Two-sided bounds for a Dirac particle in the Gaussian well

In the continuum in three dimensions (ħ = c = 1, unit mass), the radial Dirac equations are G′ + κG/r = (1 + E − V)F and F′ − κF/r = (1 − E + V)G, with V = −0.3e^(−0.02r²). Bound the lowest level above −1 for κ = −3 (3d5/2) and κ = 2 (3d3/2). Errors are relative to the binding energy 1 − E.

Bounds are rounded outwards (lower ones down, upper ones up). Errors come from the printed numbers.

Eliminating F shows that Q = ∫[(G′ + κG/r)²/(1 + E − V) + (1 − E + V)G²] dr vanishes on an eigenfunction. Its denominator is positive for E > −1, as V ≤ 0. Completing the square with any guess y(r) for −F/G gives Q ≥ ∫(1 + y²)(L − E)G² dr, where L = V + (1 − y² + y′ − 2κy/r)/(1 + y²). So E ≥ inf L. Since Q falls as E rises, any G with Q < 0 at a trial energy under 1 puts a level below it (Talman's minimax). Averages are taken in G². From a simple start, and with coefficients from convex optimization, each step adds the term that does best and can be rounded and proved in interval arithmetic, with near ties going to the shorter formula. A few of the others, picked by rank, are compared with it, using unrounded and uncertified optima. The tables give L at a few radii, the lower bound's error, and the time to round and prove it. Errors are measured from the middle of a validated node count's interval.

Take κ = −3 (3d5/2).
1. With y = 4.5r/(100 + r²), y′ + 6y/r = 22.5(140 + r²)/(100 + r²)² and L ≥ 0.984, tightest at r ≈ 6.0 and 21.
2. Adding r/√(25 + r²) removes 30% of the error. That gain would be 74% as large with r/(5 + r) and under 1% with e^(−r). With y = 6r/(100 + r²) − 0.08r/√(25 + r²), y′ + 6y/r = 30(140 + r²)/(100 + r²)² − 0.08(175 + 6r²)/(25 + r²)^(3/2) and L ≥ 0.9852, tightest at r ≈ 6.7.
3. Adding r/(10 + r) removes 58% of the error. That gain would be 80% as large with r/(25 + r²) and under 1% with e^(−r). With y = 7r/(100 + r²) − 0.2r/√(25 + r²) + 0.1186r/(10 + r), y′ + 6y/r = 35(140 + r²)/(100 + r²)² − 0.2(175 + 6r²)/(25 + r²)^(3/2) + 0.2372(35 + 3r)/(10 + r)² and L ≥ 0.9868, tightest at r ≈ 1.5, 6.5, 17 and ∞.
4. Adding r/√(400 + r²) removes 73% of the error. That gain would be 95% as large with r e^(−0.2r) and 6.2% with r/(4 + r²). With y = 8.1r/(100 + r²) − 0.6r/√(25 + r²) + 1.301r/(10 + r) − 0.6403r/√(400 + r²), y′ + 6y/r = 40.5(140 + r²)/(100 + r²)² − 0.6(175 + 6r²)/(25 + r²)^(3/2) + 2.602(35 + 3r)/(10 + r)² − 1.2806(1400 + 3r²)/(400 + r²)^(3/2) and L ≥ 0.98764, tightest at r ≈ 3.8, 7.5 and 15.
A node count gives 0.987944 < E < 0.987945.
step | L(3) | L(5.1) | L(7.5) | L(11) | L(20) | error | time
1 | 0.9971 | 0.9852 | 0.9863 | 0.9923 | 0.9842 | 33% | 60 ms
2 | 0.9987 | 0.9879 | 0.9856 | 0.9899 | 0.9887 | 23% | 0.1 s
3 | 0.9884 | 0.9876 | 0.9872 | 0.9895 | 0.9876 | 9.5% | 0.2 s
4 | 0.98882 | 0.98799 | 0.98764 | 0.98823 | 0.98982 | 2.5% | 0.4 s
G = r³ e^(−0.43r) has ⟨V⟩ ≈ −0.099424 and ⟨0.43²/(1.9892 − V)⟩ ≈ 0.088621, whose sum is below −0.0108, so E ≤ 0.9892 (10%). G = r³ e^(−0.507√(r² + 16)) has ⟨V⟩ ≈ −0.1044880 and ⟨(0.507r/√(16 + r²))²/(1.9882 − V)⟩ ≈ 0.0926849, whose sum is below −0.0118, so E ≤ 0.9882 (2.1%). The Schrödinger equation gives about 0.99122, rest mass included, which these bounds exclude even without the node count.

Take κ = 2 (3d3/2).
1. With y = −2/r + 0.14, y′ − 4y/r = 10/r² − 0.56/r and L ≥ 0.9587, tightest at r ≈ 5.6.
2. Adding r/(100 + r²) removes 91% of the error. That gain would be 98% as large with r e^(−0.1r). With y = −2.07/r − 0.097 + 5.84r/(100 + r²), y′ − 4y/r = 10.35/r² + 0.388/r − 29.2(60 + r²)/(100 + r²)² and L ≥ 0.9813, tightest at r ≈ 2.3, 7.1 and ∞.
3. Adding r/(25 + r²) removes 71% of the error. That gain would be 92% as large with r/√(100 + r²). With y = −2/r − 0.083 + 6.29r/(100 + r²) − 0.463r/(25 + r²), y′ − 4y/r = 10/r² + 0.332/r − 31.45(60 + r²)/(100 + r²)² + 2.315(15 + r²)/(25 + r²)² and L ≥ 0.98284, tightest at r ≈ 3.8 and 7.4.
A node count gives 0.983455 < E < 0.983456.
step | L(3) | L(4.8) | L(7.1) | L(10) | L(20) | error | time
1 | 1.0388 | 0.9634 | 0.9683 | 0.9961 | 0.9937 | 150% | 90 ms
2 | 0.9831 | 0.9845 | 0.9814 | 0.9846 | 0.9893 | 13% | 0.2 s
3 | 0.98460 | 0.98336 | 0.98286 | 0.98378 | 0.98460 | 3.7% | 0.3 s
G = r³ e^(−0.44r) has ⟨V⟩ ≈ −0.103324 and ⟨(5/r − 0.44)²/(1.985 − V)⟩ ≈ 0.088255, whose sum is below −0.015, so E ≤ 0.985 (9.3%). G = r^3.89 e^(−0.582r) has ⟨V⟩ ≈ −0.1096452 and ⟨(5.89/r − 0.582)²/(1.98368 − V)⟩ ≈ 0.0933195, whose sum is below −0.01632, so E ≤ 0.98368 (1.4%).

Without the node counts, the best bounds above put E(2) − E(−3) between −0.0054 and −0.0039, which fixes the sign of this spin–orbit splitting.